Extending a lower bound as orbitals are added: 7 electrons in 6 orbitals of Cr(NH)(CO)₄⁻

Cr(NH)(CO)₄⁻, trigonal bipyramidal at the metal. Bond lengths in Å: Cr–C4 1.89; C4–O5, C8–O9 1.15. We keep 7 electrons in 6 localized ROHF/6-31G orbitals of the doublet, and freeze the other 82. Filled in the mean field: 1 = π(C8–O9), 2 = d(Cr), 3 = d′(Cr). Half filled: 4 = d(Cr) − px(C4) + p(O5). Empty: 5 = π*(Cr–C4), 6 = πy*(C8–O9).

Let a_p and b_p remove an up and a down electron from orbital p, and E_pq = a_p†a_q + b_p†b_q. Then H = Σ h_pq E_pq + ½ Σ (pq|rs) (E_pq E_rs − δ_qr E_ps) is defined by these rounded integrals, with h_pq = h_qp and (pq|rs) = (qp|rs) = (rs|pq). Any others are set to zero. That can drop small repulsion integrals, apart from their mean field, which we add to h. With that and the rounding, this H is only a model of the active space. Energies are in millihartree.
h11 = −2055, h22 = −2445, h33 = −2484, h44 = −1557, h55 = −2150, h66 = −1697, h12 = 22, h14 = −11, h16 = −49, h24 = −68, h25 = −119, h26 = −19, h45 = 417, h46 = −66, h56 = −205
(11|11) = 642, (11|22) = 183, (11|33) = 197, (11|44) = 187, (11|55) = 181, (11|66) = 474, (22|22) = 545, (22|33) = 509, (22|44) = 298, (22|55) = 487, (22|66) = 246, (33|33) = 550, (33|44) = 301, (33|55) = 494, (33|66) = 261, (44|44) = 302, (44|55) = 333, (44|66) = 240, (55|55) = 524, (55|66) = 250, (66|66) = 502
(14|14) = 10, (16|16) = 122, (23|23) = 19, (24|24) = 18, (25|25) = 22, (35|35) = 12, (45|45) = 93, (46|46) = 40, (56|56) = 20
(11|14) = −39, (11|16) = −113, (11|24) = −11, (11|26) = −27, (11|45) = −8, (11|46) = 81, (11|56) = 32, (22|14) = 12, (22|16) = 34, (22|24) = 36, (22|25) = 41, (22|26) = 20, (22|45) = −98, (22|46) = −16, (22|56) = 40, (33|14) = 11, (33|16) = 35, (33|24) = 33, (33|25) = 31, (33|26) = 16, (33|45) = −103, (33|46) = −14, (33|56) = 42, (44|16) = 23, (44|24) = −12, (44|26) = 12, (44|45) = 16, (44|46) = −33, (44|56) = −12, (55|14) = 11, (55|16) = 32, (55|24) = 17, (55|25) = 32, (55|26) = 23, (55|45) = −79, (55|46) = −34, (55|56) = 27, (66|12) = −9, (66|16) = 29, (66|24) = −17, (66|26) = −26, (66|45) = −8, (66|46) = 65, (66|56) = 30
(12|16) = −9, (14|16) = 34, (15|16) = 10, (24|45) = −30, (24|56) = 10, (25|45) = −21, (25|56) = 11, (26|46) = −14, (45|46) = −26, (45|56) = −34, (46|56) = 16

We have numbered the empty orbitals roughly in order of falling occupation, from a preliminary diagonalization of the whole active space. We begin with orbitals 1 to 5, dropping every term of H that has another, and then bring back orbital 6. H, E₀, the operators and the sums over orbitals always refer to the orbitals kept so far.

E₀ is the lowest energy of this finite-basis H for 7 electrons with total spin 1/2. ⟨H⟩ is linear in the moments γ_pq = ⟨E_pq⟩ and Γ(pq|rs) = ⟨E_pq E_rs⟩ − δ_qr γ_ps, the spin-free one- and two-electron reduced density matrices (RDMs). As H is real, we can take the state to be real, with γ_pq = γ_qp and Γ(pq|rs) = Γ(rs|pq) = Γ(qp|sr). Minimizing ⟨H⟩ over all values of the moments that meet a chosen set of necessary conditions is a semidefinite program, and gives a lower bound (the variational 2-RDM method, or bootstrap).

Our operators are the excitations E_pq, the triplet excitations M_pq = √6 b_p†a_q, the singlet pairs S_pq = b_q a_p + b_p a_q, the triplet pairs T_pq = √6 a_q a_p, the hole pairs S† and T†, and c_p = √2 a_p and c†. The square roots only clear fractions. Averaging a state over all directions of its spin leaves γ and Γ unchanged, so we always do so, for trial states too. Then γ and Γ determine the averages of our operators' products. Normal ordering gives
⟨E_pq†E_rs⟩ = δ_pr γ_qs + Γ(qp|rs)
⟨M_pq†M_rs⟩ = 3δ_pr γ_qs − Γ(qp|rs) − 2Γ(qs|rp)
⟨S_pq†S_rs⟩ = Γ(pr|qs) + Γ(ps|qr)
⟨T_pq†T_rs⟩ = Γ(pr|qs) − Γ(ps|qr)
For holes, add 2δ_pq w_rs + 2δ_rs w_pq − δ_ps w_rq − δ_rq w_ps to each Γ(pq|rs), where w = δ − γ.

The N-representability conditions that we impose are:
- Sum rules, two for the number of electrons and one for the total spin: Σ γ_pp = 7, Σ_r Γ(pq|rr) = 6γ_pq and Σ Γ(pq|qp) = −12.
- Box bounds: 0 ≤ γ_pp ≤ 2, 0 ≤ Γ(pp|qq) ≤ 4, and any other γ is within ±1 and Γ within ±2.
- ⟨A†A⟩ ≥ 0 for each single operator A above.
- The square O†O has ⟨O†O⟩ ≥ 0 for every real combination O of the operators in a chosen basis, so that their moment matrix ⟨A†B⟩ is positive semidefinite. It has a block for each type of operator, and the constant 1 counts as type E. Complete blocks give the P (S, T), Q (S†, T†) and G (E, M) conditions.

This H is small enough to diagonalize, so we do that first. To make a trial state, we take the main kets of the exact lowest state, and optimize and round their amplitudes. This trial state, which we don't normalize, gives an upper bound. In its kets, pq creates the singlet pair a_p†b_q† + a_q†b_p†, pp creates a_p†b_p†, and a lone p creates a_p†.
ψ = 100|11 22 33 4⟩ − 16|11 33 45 2⟩ + 14|11 33 44 2⟩ − 10|11 25 33 4⟩ − 8|11 22 33 5⟩ − 7|11 33 55 2⟩ − 6|11 33 55 4⟩ − 2|11 22 55 4⟩
Its energy is U ≈ −8736.215, and its correlation energy, counted from its first ket, is 10.2. The orbitals hold 2.00, 1.93, 2.00, 1.01 and 0.06 electrons. By the gap we mean U minus the lower bound, and by a gain or loss a rise or fall of the lower bound. We also solve with complete blocks beforehand, and use that bound and E₀ to judge our progress and decide when to stop.

We start with the operators that come nearest to annihilating ψ, those whose ⟨A†A⟩ in ψ is under 0.2 times its average over all states with this number and spin:
Block E: all but the constant, E11, E22, E33, E41, E42, E43, E44, E51, E52, E53 and E54
Block M: all but M41, M42, M43, M44, M51, M52, M53 and M54
Block S: S15, S25, S35, S44, S45, S55
Block S†: all but S24†, S45† and S55†
Block T: T15, T25, T35, T45
Block T†: all but T25† and T45†
Block c: c5
Block c†: c1†, c2†, c3†
The bound is then −9089.

At each step we look for single operators or small groups that would rule out the current minimizer, and shortlist them, mainly by cheap estimates that use ψ. We try each candidate by solving again, and keep the one that raises the bound most per operator. Those that we show or work through are picked afterwards: the winner, and a sample that favours large gains and violations. Choices are made before rounding, and ties or very near ties are broken arbitrarily. Gains, losses and computed bounds follow from the rounded gaps, so a very small gain or loss shows as zero. Moments, matrix entries, weights and other diagnostics are each rounded from unrounded values, so they can disagree in the last digits, or show as zero when small. Numbers are computed in floating point unless they are called proved. Proved bounds are rounded outwards, and the windows between them come from the printed numbers, as do percentages. By the minimizer we mean the optimal moments, taken near their analytic centre if they aren't unique.

In tables, O combines the new operators, and perhaps some already in the basis, so that its square has a negative average at the minimizer.

Steps 1 to 7, showing only what we keep:
step | gap | add | O | ⟨O†O⟩ | in ψ | gain
1 | 353 | S24 | S24 − 0.8 S45 − 0.7 S44 | −10 | 1.0 | 214
2 | 138.6 | S55† | S33† + 0.7 S55† | −4.1 | 1.8 | 79.5
3 | 59.1 | M42 | M42 + 0.9 M12 − 0.9 M22 | −8.6 | 2.2 | 49.0
4 | 10.11 | S24† | S44† − 0.9 S24† | −0.40 | 0.044 | 3.93
5 | 6.18 | M52 | M22 + M25 − 0.9 M45 − 0.4 M42 − 0.3 M52 | −0.44 | 0.47 | 1.86
6 | 4.32 | S45† | S24† − 0.8 S44† − 0.4 S45† | −0.19 | 0.075 | 1.88
7 | 2.443 | M44 | M24 − 0.9 M25 − 0.6 M22 − 0.6 M45 − 0.3 M44 | −0.074 | 0.035 | 0.655

With 7 operators added, the gap is 1.788. We stop here, and accept this gap against the 0.910 that complete blocks would leave. We try removing each operator in turn, and drop 36 that add little. We keep these, with a gap of 1.817:
Block M: M12, M14, M15, M22, M24, M25, M33, M42, M44, M45, M52, M55
Block S: S24, S25, S44, S45, S55
Block S†: all but S13† and S35†
Block T†: all but T12†, T13†, T25† and T45†

The sum-of-squares certificate for the conditions that we chose, rounded to rational numbers and verified in exact arithmetic, proves E₀ ≥ −8738.032.

With the trial state, we have proved −8738.032 ≤ E₀ ≤ −8736.215, a window of 1.817, or 18% of ψ's correlation energy. Our earlier diagonalization gave E₀ ≈ −8736.297, so the lower bound is off by 1.735 and the upper by 0.082.

Now bring back orbital 6, πy*(C8–O9). That can lower E₀, so the last lower bound need not hold.

As before, we first diagonalize H, solve with complete blocks, and make a trial state:
ψ = 200|11 22 33 4⟩ − 33|11 33 45 2⟩ + 28|11 33 44 2⟩ − 23|22 33 66 4⟩ − 20|11 25 33 4⟩ − 15|11 33 55 2⟩ − 14|11 22 33 5⟩ − 12|11 33 55 4⟩ − 9|11 22 33 6⟩ + 7|22 33 44 6⟩ + 6|16 22 33 4⟩ − 5|11 22 55 4⟩ − 4|11 33 46 2⟩ − 3|33 44 66 2⟩ − 2|11 33 66 2⟩ − 2|22 33 44 1⟩ − 2|22 33 56 4⟩ − 2|24 33 66 5⟩ + 2|33 55 66 2⟩ + |16 24 33 5⟩ + |16 33 44 2⟩ − |33 44 56 2⟩ + |33 45 66 2⟩ + |33 55 66 4⟩
Its energy is U ≈ −8752.144, and its correlation energy, counted from its first ket, is 26. The orbitals hold 1.97, 1.93, 2.00, 1.01, 0.06 and 0.03 electrons.

With the basis that we have, the bound is −13795.

No operator in the basis acts on the new orbital yet. So for as long as box bounds account for over 30% of the gap, we try whole classes of operators that do, and keep the class that gains most per operator if it closes at least a fifth of the gap. The gap is 5043.
The off-diagonal moments that lower the minimizer's energy most, relative to ψ, are Γ(11|16) = 2 (0.06 in ψ; coefficient −226 in ⟨H⟩, counting every term with this moment), Γ(11|46) = −2 (−0.09 in ψ; coefficient 162 in ⟨H⟩) and Γ(33|45) = 1.18 (−0.15 in ψ; coefficient −206 in ⟨H⟩).
add | gain
E16, E26, E36, E46, E56 | 90
E16, E26, E36, E46, E56, E61, E62, E63, E64, E65, E66 | 756
E61, E62, E63, E64, E65 | 85
M16, M26, M36, M46, M56 | 1620
M16, M26, M36, M46, M56, M61, M62, M63, M64, M65, M66 | 3111
M61, M62, M63, M64, M65 | 1402
S16, S26, S36, S46, S56, S66 | 1807
S16†, S26†, S36†, S46†, S56†, S66† | 3550
T16, T26, T36, T46, T56 | 0
T16†, T26†, T36†, T46†, T56† | 217
We keep S16†, S26†, S36†, S46†, S56† and S66†.

The gap is 1493.
Off the diagonal, the energy is lowered most by γ56 = 1 (0.01 in ψ; coefficient −410 in ⟨H⟩), Γ(11|46) = −2 (−0.09 in ψ; coefficient 162 in ⟨H⟩), Γ(22|45) = 1.18 (−0.14 in ψ; coefficient −196 in ⟨H⟩) and Γ(33|56) = −2 (0.02 in ψ; coefficient 84 in ⟨H⟩).
add | gain
E16, E26, E36, E46, E56 | 104
E16, E26, E36, E46, E56, E61, E62, E63, E64, E65, E66 | 141
E61, E62, E63, E64, E65 | 72
M16, M26, M36, M46, M56 | 424
M16, M26, M36, M46, M56, M61, M62, M63, M64, M65, M66 | 667
M61, M62, M63, M64, M65 | 181
S16, S26, S36, S46, S56, S66 | 113
T16, T26, T36, T46, T56 | 174
T16†, T26†, T36†, T46†, T56† | 438
We keep T16†, T26†, T36†, T46† and T56†.

The dual solution is a certificate: it writes ⟨H⟩ as the bound plus nonnegative terms, such as weighted squares. A term's slack is its value in ψ, so the slacks add up to the gap and show where the bound, or ψ, falls short. In a tight certificate, an operator's square can therefore have a large weight only if the operator nearly annihilates ψ. A certificate's split into squares isn't unique, so squares that we quote in different places can come from different splits.

The gap is 1055.
Slack in each block or other part of the certificate, leaving out any that rounds to zero: box bounds 435, single operators 11, M 54, S 8, S† 464, T† 83.
Terms with most slack, taking at most one from each block: the square of S46† + 0.95 S66† − 0.48 S26† + 0.35 S11† + … with weight 43 has 187; 60(2 + Γ(12|61)) has 119; the square of T46† + 0.56 T56† − 0.49 T26† − 0.23 T16† + … with weight 17 has 78.
Off the diagonal, the energy is lowered most by γ56 = 0.97 (0.01 in ψ; coefficient −410 in ⟨H⟩), Γ(22|45) = 1.23 (−0.14 in ψ; coefficient −196 in ⟨H⟩) and Γ(11|16) = 0.91 (0.06 in ψ; coefficient −226 in ⟨H⟩).
add | gain
E16, E26, E36, E46, E56 | 3
E16, E26, E36, E46, E56, E61, E62, E63, E64, E65, E66 | 89
E61, E62, E63, E64, E65 | 0
M16, M26, M36, M46, M56 | 431
M16, M26, M36, M46, M56, M61, M62, M63, M64, M65, M66 | 519
M61, M62, M63, M64, M65 | 241
S16, S26, S36, S46, S56, S66 | 193
T16, T26, T36, T46, T56 | 54
We keep M16, M26, M36, M46 and M56.

Steps 1 to 8, showing only what we keep:
step | gap | add | O | ⟨O†O⟩ | in ψ | gain
1 | 624 | T25† | T25† − 0.9 T24† | −4.5 | 0.18 | 76
2 | 548 | S35† | S35† − 0.9 S34† | −2.6 | <0.01 | 72
3 | 476 | T45† | T25† + 0.8 T45† | −2.2 | 2.6 | 67
4 | 409 | M66 | M16 + 0.9 M66 | −3.3 | 0.13 | 52
5 | 357 | T12† | T16† − 0.9 T12† | −2.3 | 0.01 | 30
6 | 327 | S66 | S66 + 0.8 S55 | −1.2 | 0.08 | 40
7 | 286.8 | S46 | S66 + 0.9 S46 | −1.6 | 0.08 | 29.5
8 | 257.3 | S16 | S66 − 0.9 S16 | −1.2 | 0.08 | 21.4

If a square averages to −v at the minimizer, forcing it up to zero should raise the bound by about kv²/2, where k is its stiffness. A new operator often gains more than that, since it allows other squares too. One extra solve gives the stiffness of every square: 1/k = gᵀ(∇²Φ)⁻¹g, where g is the gradient of that average with respect to the independent moments, and Φ = −μ Σ log det is the interior-point solver's barrier, summed over the blocks and scalar inequalities, at the central path's point with μ = gap/200.

Step 9. The gap is 235.9. We try 31 candidates, and show 8.
(a) The minimizer has Γ(55|66) = 1.03 (0.00 in ψ), Γ(22|66) = 1.01 (0.06 in ψ), γ22 = 1.31, γ55 = 0.63, γ66 = 0.63, Γ(22|22) = 0.67, Γ(22|55) = 0.04, Γ(55|55) = 0.12 and Γ(66|66) = 0.01. For O = E66 − 0.8 E55 − 0.4 E22,
⟨O†O⟩ = [γ66 + Γ(66|66)] + 0.64[γ55 + Γ(55|55)] + 0.16[γ22 + Γ(22|22)] − 1.6Γ(55|66) − 0.8Γ(22|66) + 0.64Γ(22|55) = 0.64 + 0.48 + 0.32 − 1.65 − 0.81 + 0.03 = −0.99, against 0.70 in ψ.
Adding E22, E55 and E66 would give the enlarged matrix the lowest eigenvalue −0.55, whose eigenvector's square has stiffness 89, which suggests a gain of 13. They gain 13.1.
(b) The minimizer has Γ(11|11) = 1.31 (1.97 in ψ), Γ(66|66) = 0.014 (0.026 in ψ) and Γ(16|16) = −0.194. For O = S66 + 0.15 S11,
⟨O†O⟩ = 2Γ(66|66) + 0.045Γ(11|11) + 0.6Γ(16|16) = 0.028 + 0.059 − 0.116 = −0.029, against 0.0062 in ψ.
Adding S11 would give eigenvalue −0.055 and stiffness 1100, so we expect 1.7. It gains 3.1.
(c) The minimizer has Γ(45|56) = 0.50 (0.00 in ψ; coefficient −68 in ⟨H⟩), Γ(45|46) = 0.27 (0.00 in ψ; coefficient −52 in ⟨H⟩), Γ(45|54) = −0.51 (0.01 in ψ; coefficient 93 in ⟨H⟩), Γ(44|44) = 0.51, Γ(44|45) = −0.20, Γ(44|55) = 0.76, Γ(46|55) = 0.04 and Γ(56|65) = −0.63. For O = S45 − 0.9 S56 + 0.6 S44,
⟨O†O⟩ = [Γ(44|55) + Γ(45|54)] + 0.81[Γ(55|66) + Γ(56|65)] + 0.72Γ(44|44) − 1.8[Γ(45|56) + Γ(46|55)] + 2.4Γ(44|45) − 2.16Γ(45|46) = 0.25 + 0.32 + 0.37 − 0.97 − 0.48 − 0.58 = −1.09, against 0.01 in ψ.
Adding S56 would give eigenvalue −0.71 and stiffness 67, so we expect 17. It gains 23.3.
Gains from other candidates: M31 → 2.0; M51 → 1.9; M65 → 4.6; T16 and T46 → 3.1; T13† → 3.3.
We keep S56, which takes a singlet pair from π*(Cr–C4) and πy*(C8–O9). Since S56 takes an electron from the nearly empty πy*(C8–O9), it nearly annihilates ψ, and its square averages to only 0.0010 there. The new certificate has S56 in the square of S45 − 0.77 S46 − 0.61 S56 − 0.36 S66 + …, with weight 40, and its cross terms with S56 supply −49 of the coefficient −68 of Γ(46|55) in ⟨H⟩.

Step 10. The gap is 212.6. We try 31 candidates, and show 5.
Terms with most slack: the square of T46† − 0.46 T26† + 0.41 T14† − 0.35 T16† + … with weight 17 has 49; the square of S45† − 0.56 S16† − 0.52 S55† − 0.36 S44† + … with weight 25 has 46.
Off the diagonal, the energy is lowered most by γ45 = −0.22 (−0.08 in ψ; coefficient 834 in ⟨H⟩), Γ(16|33) = −1.50 (0.10 in ψ; coefficient 70 in ⟨H⟩), Γ(45|54) = −0.42 (0.01 in ψ; coefficient 93 in ⟨H⟩) and Γ(45|56) = 0.54 (0.00 in ψ; coefficient −68 in ⟨H⟩).
Gains from some candidates: M31 → 3.9; M34 → 2.4; M65 → 6.2; S26 → 9.9; T13† → 6.1.
A larger group can help where its members can't. So when progress is slow, we may also add many of a block's operators at once, and repeatedly drop those that the certificate needs least. Of the groups along the way that are small enough for one step (never over 14) and keep over 15% of the gain that the pruning starts with, we take the one that gains most per operator. Blocks that are hardly violated or lack fewer than four operators are left out. A dash means that the operators added gain too little to be worth pruning, or that pruning left no such group.
block | lowest eigenvalue if complete | missing operators | gain from all | group left by pruning | its gain | per operator
E | −2.7 | 37 | 206.2 | 1, E11, E44, E45, E66 | 119.8 | 24.0
M | −2.8 | 18 | 17.8 | – | – | –
S | −0.65 | 12 | 22.2 | – | – | –
T | −1.3 | 15 | 10.0 | – | – | –
We keep the constant, E11, E44, E45 and E66.

Step 11. The gap is 92.8. We try 31 candidates, and show 13.
Terms with most slack: the square of S11† + 0.63 S16† + 0.53 S66† + 0.26 S46† + … with weight 46 has 31; the square of T14† + 0.74 T46† + 0.69 T25† − 0.21 T24† + … with weight 9.1 has 16; the square of M46 − 0.79 M22 + 0.7 M44 + 0.65 M25 + … with weight 5.1 has 8.
(a) The minimizer has Γ(16|33) = −1.78 (0.10 in ψ; coefficient 70 in ⟨H⟩). For A = M31 and B = M36,
⟨A†A⟩ = 3γ11 − 2Γ(11|33) − Γ(13|31) = 0.04
⟨A†B⟩ = 3γ16 − Γ(13|36) − 2Γ(16|33) = 3.97, ⟨B†B⟩ = 3γ66 − 2Γ(33|66) − Γ(36|63) = 0
So O = A − B has ⟨O†O⟩ = −7.9, against less than 0.01 in ψ.
Adding M31 would give eigenvalue −4.0 and stiffness 2.5, so we expect 20. It gains 14.1.
(b) The minimizer has Γ(25|66) = 0.42 (0.00 in ψ; coefficient 0 in ⟨H⟩), Γ(25|54) = 0.44 (0.00 in ψ; coefficient −42 in ⟨H⟩), Γ(25|52) = −0.35 (−0.05 in ψ; coefficient 22 in ⟨H⟩), γ55 = 0.59, γ66 = 0.34, Γ(45|54) = 0.00, Γ(45|66) = −0.18 and Γ(66|66) = 0.09. For O = E25 − 0.7 E66 − 0.6 E45,
⟨O†O⟩ = [γ55 + Γ(25|52)] + 0.49[γ66 + Γ(66|66)] + 0.36[γ55 + Γ(45|54)] − 1.4Γ(25|66) − 1.2Γ(25|54) + 0.84Γ(45|66) = 0.24 + 0.21 + 0.21 − 0.59 − 0.53 − 0.15 = −0.61, against 0.069 in ψ.
Adding E25 would give eigenvalue −0.42 and stiffness 110, so we expect 10. It gains 28.3.
(c) The minimizer has Γ(16|33) = −1.78 (0.10 in ψ; coefficient 70 in ⟨H⟩) and γ16 = 0.42 (0.05 in ψ; coefficient −98 in ⟨H⟩). For A = T13† and B = T36†,
⟨A†A⟩ = 6 − 3γ11 − 3γ33 + Γ(11|33) − Γ(13|31) = 0
⟨A†B⟩ = 3γ16 + Γ(13|36) − Γ(16|33) = 3.93, ⟨B†B⟩ = 6 − 3γ33 − 3γ66 + Γ(33|66) − Γ(36|63) = 0.00
So O = A − B has ⟨O†O⟩ = −7.9, against less than 0.01 in ψ.
Adding T13† would give eigenvalue −3.9 and stiffness 2.5, so we expect 19. It gains 14.9.
Gains from other candidates: E16 → 17.4; E16, E33 and E61 → 21.9; E24 → 23.1; E42 and E56 → 30.6; E46 → 15.7; E56 → 13.3; S11 → 18.3; S12 → 3.5; S26 → 6.8; S13† → 12.8.
We keep E25, which moves an electron from π*(Cr–C4) to d(Cr). Since E25 takes an electron from the nearly empty π*(Cr–C4), it nearly annihilates ψ, and its square averages to only 0.013 there. The new certificate has E25 in the square of E66 + 0.91 E11 − 0.31 E25 − 2.21 + …, with weight 158.

Step 12. The gap is 64.5. We try 31 candidates, and show 9.
add | lowest eigenvector of the enlarged matrix | eigenvalue −v | eigenvector's square in ψ | k | kv²/2 | gain
E16 | 0.7 E16 − 0.6 E44 − 0.07 E25 + 0.2 + … | −0.68 | 0.17 | 70 | 16 | 18.1
E16, E33, E55 | 0.7 E16 + 0.5 E33 − 0.4 E55 − 0.3 E44 + … | −2.5 | 0.04 | 6.6 | 21 | 25.1
E16, E55 | 0.7 E16 − 0.6 E55 − 0.4 E44 + 0.1 E66 + … | −1.4 | 0.09 | 16 | 16 | 24.5
E26 | 0.8 E26 − 0.5 E45 − 0.2 E25 + 0.2 + … | −0.18 | 0.019 | 85 | 1.4 | 6.6
E56 | 0.8 E56 − 0.5 E44 − 0.3 E25 + 0.2 + … | −0.16 | 0.038 | 110 | 1.4 | 3.6
M31 | 0.7 M36 − 0.7 M31 | −3.7 | <0.01 | 2.7 | 18 | 15.3
S11 | 0.7 S66 − 0.6 S16 + 0.3 S11 + 0.2 S46 + … | −0.48 | 0.23 | 78 | 9.0 | 18.5
S26 | 0.7 S26 − 0.5 S66 − 0.3 S46 − 0.2 S55 + … | −0.20 | 0.050 | 170 | 3.4 | 5.8
T13† | 0.7 T13† − 0.7 T36† + 0.04 T23† − 0.04 T34† + … | −3.6 | <0.01 | 2.6 | 17 | 17.6
We keep S11, which takes a singlet pair from π(C8–O9). To see why S66 and S11 go together, note that S66|22 33 66 4⟩ = S11|11 22 33 4⟩. These kets have amplitudes −23 and 200 in ψ, so they cancel in S66 + 0.12 S11. Its square averages to 0.0011 in ψ, against 0.051 for S66 alone. The new certificate has S11 in the square of S66 + 0.77 S46 + 0.24 S11 − 0.2 S16 + …, with weight 57, and its cross terms with S11 supply 56 of the coefficient 122 of Γ(16|16) in ⟨H⟩.

Step 13. The gap is 46.0. We try 30 candidates, and show 6.
add | eigenvector | −v | in ψ | k | kv²/2 | gain
E14 | 0.7 E14 − 0.4 E66 − 0.3 E44 + 0.4 + … | −0.068 | 0.022 | 250 | 0.6 | 1.6
E16 | 0.7 E16 − 0.6 E44 + 0.1 E11 + 0.1 + … | −0.46 | 0.074 | 95 | 10 | 9.8
E42 | 0.6 E45 − 0.5 E42 − 0.4 E25 + 0.4 E66 + … | −0.17 | 0.11 | 77 | 1.1 | 8.6
M31 | 0.7 M36 − 0.7 M31 | −2.4 | <0.01 | 3.7 | 11 | 8.5
M61 | 0.6 M16 + 0.6 M26 + 0.4 M66 − 0.2 M61 + … | −0.30 | 0.20 | 67 | 3.0 | 4.3
T13† | 0.7 T13† − 0.7 T36† + 0.07 T23† − 0.04 T34† + … | −2.4 | <0.01 | 3.7 | 11 | 10.1
We keep T13†, which puts a triplet pair into π(C8–O9) and d′(Cr).

Step 14. The gap is 35.9. We try 30 candidates, and show 13.
Slack by part: single operators 0.1, E 1.4, M 8.8, S 3.9, S† 10.0, T† 11.7.
(a) The minimizer has Γ(24|66) = 0.25 (0.00 in ψ; coefficient −34 in ⟨H⟩), γ24 = −0.28, γ44 = 0.94, γ66 = 0.21, Γ(24|42) = −0.74 and Γ(66|66) = 0.08. For O = E24 − 0.8 E66 + 0.4,
⟨O†O⟩ = [γ44 + Γ(24|42)] + 0.64[γ66 + Γ(66|66)] + 0.16 − 1.6Γ(24|66) + 0.8γ24 − 0.64γ66 = 0.20 + 0.19 + 0.16 − 0.40 − 0.22 − 0.13 = −0.20, against 0.16 in ψ.
Adding E24 would give eigenvalue −0.18 and stiffness 130, so we expect 2.1. It gains 9.0.
(b) The minimizer has Γ(26|54) = 0.37 (0.00 in ψ; coefficient 0 in ⟨H⟩), Γ(24|56) = −0.37 (0.00 in ψ; coefficient 20 in ⟨H⟩), Γ(22|55) = 0.38, Γ(25|52) = −0.19, Γ(44|66) = 0.07 and Γ(46|64) = 0.04. For O = T46 + 0.7 T25,
⟨O†O⟩ = [Γ(44|66) − Γ(46|64)] + 0.49[Γ(22|55) − Γ(25|52)] + 1.4[Γ(24|56) − Γ(26|54)] = 0.03 + 0.28 − 1.04 = −0.73, against 0.10 in ψ.
Adding T25 and T46 would give eigenvalue −0.48 and stiffness 51, so we expect 5.9. They gain 5.0.
(c) The minimizer has Γ(24|45) = 0.62 (0.26 in ψ; coefficient −60 in ⟨H⟩) and Γ(24|66) = 0.25 (0.00 in ψ; coefficient −34 in ⟨H⟩). For A = E45, B = E42 and C = E66,
⟨A†A⟩ = γ55 + Γ(45|54) = 0.45
⟨A†B⟩ = γ25 + Γ(24|45) = 0.63, ⟨B†B⟩ = γ22 + Γ(24|42) = 0.90
⟨A†C⟩ = Γ(45|66) = −0.08, ⟨B†C⟩ = Γ(24|66) = 0.25, ⟨C†C⟩ = γ66 + Γ(66|66) = 0.29
So O = A − 0.8B + 0.7C has ⟨O†O⟩ = −0.23, against 0.39 in ψ.
Adding E42 would give eigenvalue −0.19 and stiffness 87, so we expect 1.6. It gains 8.8.
Gains from other candidates: E24, E54 and E65 → 20.2; E26 → 4.6; E42 and E56 → 14.8; E56 → 6.7; E65 → 7.5; M32 → 0.3; M41 → 1.0; M54 → 4.1; M65 → 2.8; S26 → 5.1.
We keep E24.

Steps 15 to 18, showing only what we keep:
step | gap | add | O | ⟨O†O⟩ | in ψ | gain
15 | 26.85 | E65 | E65 + 0.9 E24 | −0.24 | 0.13 | 6.46
16 | 20.39 | E54 | E24 + 0.7 E25 − 0.5 E54 | −0.15 | 0.067 | 4.70
17 | 15.69 | E16 | E16 − 0.8 E44 + 0.3 E11 | −0.42 | 0.085 | 3.64
18 | 12.05 | M61 | M16 + 0.6 M46 − 0.2 M61 | −0.091 | 0.069 | 1.48

With 38 operators added, the gap is 10.57. We stop here to keep the program small. We try removing each operator in turn, and drop M15, M36, S16, T23†, T34† and T35†, which add little. The gap is then 10.97.

The sum-of-squares certificate for the conditions that we chose, rounded to rational numbers and verified in exact arithmetic, proves E₀ ≥ −8763.12. These are some of its main squares:
weight | operator | slack
170 | E11 + 0.93 E66 + 0.48 E44 − 2.46 + … | 1.7
84 | S11† + 0.14 S66† + 0.11 S46† − 0.11 S26† + … | 0.5
79 | S45 + 0.5 S44 − 0.31 S25 + 0.28 S55 + … | 0.3
74 | S66 + 0.64 S46 + 0.18 S56 + 0.17 S11 + … | 1.1
30 | M16 + 0.29 M46 + 0.29 M12 − 0.14 M14 + … | 0.7
The sum E11 + E66 counts the electrons in π(C8–O9) and πy*(C8–O9) together, and that number fluctuates much less than its parts: its variance is 0.0044 in ψ, against 0.057 for E11 alone.

With the trial state, we have proved −8763.12 ≤ E₀ ≤ −8752.14, a window of 10.98, or 42% of ψ's correlation energy. Our earlier diagonalization gave E₀ ≈ −8752.48, so the lower bound is off by 10.64 and the upper by 0.34.

Here is a summary, with the gaps that complete blocks would leave, alone and with the T1 and T2 conditions (⟨O†O + OO†⟩ ≥ 0 for every cubic O):
orbitals | operators kept | gap | with P, Q and G | with T1 and T2 too
5 | 36 | 1.817 | 0.910 | 0.088
6 | 68 | 10.97 | 2.949 | 0.453